Band gap of a local-pseudopotential model of GaAs in the wurtzite structure

The lattice is hexagonal (P6₃mc), with a = 3.98 Å and c/a = 1.64. In hexagonal axes (120°), a primitive cell has Ga at (1/3, 2/3, 0) and (2/3, 1/3, 1/2), and As at (1/3, 2/3, 3/8) and (2/3, 1/3, 7/8). Reciprocal vectors G = (h, j, l) have integer entries, and a position τ has phase G·τ = 2π(hτ₁ + jτ₂ + lτ₃).

In eV, an electron has H = 12.66 |k + G|² + V, where |G|² = h² + hj + j² + (3/4)(la/c)², with no spin–orbit coupling and no cutoff on G. V(G) is the mean of w exp(−iG·τ) over the four atoms' positions τ. The model's form factors w vanish except at these G and their images under symmetry:

G | G² | w of Ga | w of As
(1, 0, 0) | 1 | −2.44 | −4.48
(0, 0, 2) | 1.115 | −2.19 | −4.1
(1, 0, 1) | 1.279 | −1.91 | −3.57
(1, 0, 2) | 2.115 | −0.52 | −1.48
(1, 1, 0) | 3 | 0.43 | −0.14
(1, 0, 3) | 3.510 | 0.78 | 0.36
(2, 0, 0) | 4 | 0.95 | 0.66
(1, 1, 2) | 4.115 | 0.95 | 0.68
(2, 0, 1) | 4.279 | 0.93 | 0.69
(0, 0, 4) | 4.462 | 0.9 | 0.7

The lowest eight bands Eₙ(k) are filled. Bound the gap Δ = min E₉(k) − max E₈(k) over the whole zone.

Bounds on V, |k| and the bands are rounded outwards (lower ones down, upper ones up), and scaled squared distances up. Unless stated otherwise, percentages and bounds on Δ come from the printed numbers.

Each species' structure factor gives the Fourier coefficients:

G | count | Σ exp(−iG·τ), Ga | Σ exp(−iG·τ), As | V(G)
(1, 0, 0) | 6 | −1 | −1 | 1.73
(0, 0, 2) | 2 | 2 | 2i | −1.095 − 2.05i
(1, 0, 1) | 12 | −1.732i | −1.225 + 1.225i | 1.093 − 0.266i
(1, 0, 2) | 12 | −1 | −i | 0.13 + 0.37i
(1, 1, 0) | 6 | 2 | 2 | 0.145
(1, 0, 3) | 12 | −1.732i | −1.225 − 1.225i | −0.110 − 0.448i
(2, 0, 0) | 6 | −1 | −1 | −0.403
(1, 1, 2) | 12 | 2 | 2i | 0.475 + 0.34i
(2, 0, 1) | 12 | 1.732i | 1.225 − 1.225i | 0.211 + 0.191i
(0, 0, 4) | 2 | 2 | −2 | 0.1

With their counts, the sizes add up to about 52.7, and subdividing the cell proves V ≥ −16.4. Symmetry and time reversal leave 1/24 of the zone, a polyhedron with corners Γ = (0, 0, 0), A = (0, 0, 1/2), M = (1/2, 0, 0), L = (1/2, 0, 1/2), K = (1/3, 1/3, 0) and H = (1/3, 1/3, 1/2). There |k| ≤ 0.635, so beyond a cutoff H ≥ d(G) = 12.66(|G| − 0.635)² − 16.4. Once every d exceeds 14, the Ritz matrix minus Σ V|G⟩⟨G|V/(d − 14) over omitted waves (Schur) is a lower matrix, whose levels below 14 eV are lower bounds. Where a coarse search puts the edges, the two matrices give:

waves | next G² | least d | E₈ at Γ | E₉ at Γ
55 | 3.51 | 3 | ≤ 9.78, no lower bound | ≤ 10.52, no lower bound
135 | 6.51 | 30 | [9.15, 9.27] | [10.14, 10.27]
263 | 9.51 | 60 | [9.218, 9.235] | [10.217, 10.229]
463 | 13.66 | 102 | [9.22725, 9.22749] | [10.22333, 10.22372]

With 463 waves, the main points of the zone have these levels.

k | levels for V = 0 | lower bands, roughly | E₈ | E₉
Γ | 0, 3.53 (×2), 12.66 (×6) | −3.4, −1.9, 2.9, 8.0, 8.0, 8.9, 9.2 | [9.22, 9.23] | [10.22, 10.23]
A | 0.88 (×2), 7.94 (×2), 13.54 (×12) | −2.8, −2.8, 5.1, 5.1, 8.5, 8.5, 8.5 | [8.53, 8.54] | [11.00, 11.01]
M | 3.17 (×2), 6.70 (×4), 9.50 (×2), 13.03 (×4) | −2.0, −1.3, 2.8, 3.7, 5.3, 6.7, 6.9 | [8.10, 8.11] | [10.54, 10.55]
L | 4.05 (×4), 10.38 (×4), 11.11 (×4) | −1.7, −1.7, 2.9, 2.9, 7.1, 7.1, 7.3 | [7.27, 7.28] | [10.67, 10.68]
K | 4.22 (×3), 7.75 (×6) | −1.5, −1.5, 3.4, 3.4, 4.9, 6.3, 6.3 | [6.52, 6.53] | [11.30, 11.31]
H | 5.10 (×6), 12.16 (×6) | −1.5, −1.5, 3.0, 3.0, 5.5, 5.5, 7.6 | [7.57, 7.58] | [11.61, 11.62]

In between, H(k) − 12.66|k|² is affine in k. So on a tetrahedron, the top Ritz value in the centre's eight valence states is convex, and its corner values bound E₈ from above. For E₉, add to the lower matrix a large multiple of the projector on the centre's eight lowest states. That has rank eight, so the least eigenvalue μ is still at most E₉. For any point c, μ − 12.66|k − c|² is concave in k, so its least value at the corners bounds the whole cell. With rounded entries, twelve tetrahedra give E₉ ≥ 9.10:

corners (worst 6 cells) | μ there | c | 12.66 × squared distance to c | least difference
(1/4, 0, 1/4), A, L, (1/6, 1/6, 1/4) | 10.76, 10.07, 9.77, 11.22 | (0.27, 0, 0.5) | 0.23, 0.93, 0.67, 0.49 | 9.10
(1/6, 1/6, 1/4), A, L, (1/6, 1/6, 1/2) | 11.14, 10.08, 9.81, 12.27 | (0.27, 0, 0.5) | 0.49, 0.93, 0.67, 0.27 | 9.14
(1/6, 1/6, 1/4), M, K, H | 11.09, 9.44, 10.75, 10.41 | (0.46, 0.08, 0.12) | 0.93, 0.12, 0.67, 1.12 | 9.29
Γ, (1/4, 0, 0), (1/6, 1/6, 0), (1/6, 1/6, 1/4) | 9.51, 10.74, 12.39, 11.44 | Γ | 0, 0.80, 1.06, 1.28 | 9.51
(1/6, 1/6, 1/4), M, L, H | 11.44, 9.87, 9.68, 10.62 | (0.49, 0.02, 0.3) | 1.01, 0.33, 0.15, 1.08 | 9.53
Γ, (1/4, 0, 0), (1/4, 0, 1/4), (1/6, 1/6, 1/4) | 9.53, 10.97, 10.80, 11.47 | Γ | 0, 0.80, 1.02, 1.28 | 9.53

Conversely, E₈ ≥ 9.22725 at Γ and E₉ ≤ 10.22372 there too, so Δ ≤ 0.99647. The slack is the distance to that, as a share of its size. Now bisect the worst cell repeatedly, each half keeping its parent's bound if that is better. Here the corner values and distances aren't rounded.

tetrahedra | max E₈ ≤ | min E₉ ≥ | Δ ≥ | slack | time
3 + 3 | 12.35 | 8.37 | −3.98 | 499% | 3.0 s
12 + 12 | 10.35 | 9.13 | −1.22 | 222% | 17 s
50 + 50 | 9.42 | 9.92 | 0.50 | 50% | 78 s
200 + 200 | 9.2307 | 10.2233 | 0.9926 | 0.39% | 290 s

So 0.9926 ≤ Δ ≤ 0.99647 eV in this model. Before rounding, the cutoff's uncertainty in the two levels behind the upper bound makes up 16% of this interval. Discarding the cells whose bounds rule them out puts the maximum within 0.15 of Γ and the minimum within 0.0025 of Γ, up to symmetry. The direct gap at Γ is at most 10.22372 − 9.22725 = 0.99647, and so within 0.00387 of Δ.

Measured from E₈ at Γ, band 9 at three of these points depends on the six shells with the largest sums of |V(G)|² as follows.

w set to 0 at | Γ | M | L
no shell | [0.99, 1.01] | [1.31, 1.33] | [1.44, 1.46]
G² = 1 | [0.78, 0.79] | [−0.59, −0.58] | [−0.62, −0.61]
G² = 1.115 | [0.46, 0.47] | [0.14, 0.15] | [−0.72, −0.71]
G² = 1.279 | [0.25, 0.26] | [0.01, 0.02] | [0.73, 0.74]
G² = 2.115 | [0.79, 0.80] | [0.85, 0.86] | [1.20, 1.21]
G² = 3.510 | [1.29, 1.30] | [1.68, 1.69] | [1.52, 1.53]
G² = 4.115 | [0.00, 0.01] | [0.65, 0.66] | [0.71, 0.72]